The one-dimensional soft-Coulomb model of [Be–H]⁺

Four electrons on a continuous line repel by w(r) = 1/√(r² + 1), in atomic units. Fixed nuclei of charges 4 and 1 at x = −0.5 and 0.5 attract each with v(x) = −4/√((x + 0.5)² + 1) − 1/√((x − 0.5)² + 1). E is the lowest singlet, and E′ the second singlet. Nuclear repulsion is not included.

Bounds, including those on v and orbital energies, are rounded outwards (lower ones down, upper ones up). Gaps come from the printed numbers.

Cutting the line at ±16 with Neumann conditions can only lower E, and v ≥ −0.319 outside. With one, two, three or four electrons out there, their repulsion dropped and the rest bounded as below, the energy is at least −8.548 − 0.319 = −8.867, −7.079 − 2 × 0.319 = −7.717, −3.944 − 3 × 0.319 = −4.901 or −4 × 0.319 = −1.276. So a lower bound for |x| < 16 holds on the whole line, up to −8.867.

At the nuclei, v(−0.5) = −4 − 1/√2 = −4.707 and v(0.5) = −4/√2 − 1 = −3.828. Inside the cuts, orbitals 1 to 6 have energies of at least −3.944, −2.679, −1.862, −1.342, −1.006, −0.778. Dropping w gives E ≥ −2 × 3.944 − 2 × 2.679 = −13.246.

A preliminary trial state gives E ≤ −9.43. Bazley's inequality w ≥ P[P(w + c)⁻¹P]⁻¹P − c holds for any projection P and shift c > 0. If P keeps the orbital products with energy under the cutoff −9.43 + 6c, all others stay at or above −9.43, and a finite matrix gives the bound. Projected singly, the pairs in the orbitals (1,1,2,2), even or odd under exchange, would trade means for harmonic means:
pair | number | ⟨w⟩ | 1/⟨1/(w + 0.1)⟩ − 0.1
(1,1) even | 1 | 0.819 | 0.782
(1,2) odd | 3 | 0.678 − 0.093 ≈ 0.585 | 0.547
(1,2) even | 1 | 0.678 + 0.093 ≈ 0.771 | 0.720
(2,2) even | 1 | 0.642 | 0.554
First order is about −13.246 + 0.819 + 3 × 0.585 + 0.771 + 0.642 ≈ −9.259. The cutoff −8.83 keeps 115 singlets and gives −9.454. The best trial state's main configurations in the first eight orbitals have these uncertified weights.
orbitals | energy | in that matrix's lowest state | in the best trial state
(1,1,2,2) | −2 × 3.944 − 2 × 2.679 = −13.246 | 0.8498 | 0.8440
(1,1,2,4) | −2 × 3.944 − 2.679 − 1.342 = −11.909 | 0.1165 | 0.1201
(1,2,2,3) | −3.944 − 2 × 2.679 − 1.862 = −11.164 | 0.0176 | 0.0187
(1,1,3,3) | −2 × 3.944 − 2 × 1.862 = −11.612 | 0.0132 | 0.0135
(1,1,4,4) | −2 × 3.944 − 2 × 1.342 = −10.572 | 0.0011 | 0.0012
(1,1,2,6) | −2 × 3.944 − 2.679 − 0.778 = −11.345 | 0.0004 | 0.0004
(1,2,3,4) | −3.944 − 2.679 − 1.862 − 1.342 = −9.827 | 0.0003 | 0.0004
all others | – | 0.0011 | 0.0017

Rayleigh–Ritz with walls at ±16 gives upper bounds, and gaps are relative to w's effect, 3.81.
c | cutoff | Neumann states | lower | upper | gap | time
0.1 | −8.83 | 115 | −9.454 | −9.435 | 0.50% | 0.16 s
0.3 | −7.63 | 334 | −9.4437 | −9.4363 | 0.19% | 0.32 s
0.5 | −6.43 | 828 | −9.4402 | −9.4367 | 0.092% | 0.72 s
So −9.4402 ≤ E ≤ −9.4367. Removing electrons in turn (the least spin is lowest, by Lieb–Mattis) leaves [Be–H]²⁺ in [−8.5464, −8.5452], costing 0.8903 to 0.8950, then [Be–H]³⁺ in [−7.07869, −7.07866], costing 1.46651 to 1.46774, then [Be–H]⁴⁺ in [−3.94314, −3.94313], costing 3.13552 to 3.13556.

The same method encloses the other state.
state | bound without w (inside the cuts) | main orbitals and weight | lower | upper | minus E
second singlet | −12.429 | (1,1,2,3), 51% | −8.9433 | −8.9401 | [0.4934, 0.5001]

Moving the two nuclei gives:
distance | nuclear repulsion | that plus E | E′ − E
0.5 | 4w(0.5) = 3.5777 | [−6.0395, −6.0315] | [0.4791, 0.4948]
1 | 4w(1) = 2.82843 | [−6.6118, −6.6082] | [0.4934, 0.5001]
1.5 | 4w(1.5) = 2.2188 | [−6.9868, −6.9800] | [0.4847, 0.4980]
2.5 | 4w(2.5) = 1.4856 | [−7.2136, −7.2075] | [0.4072, 0.4191]
The total falls at each step outwards.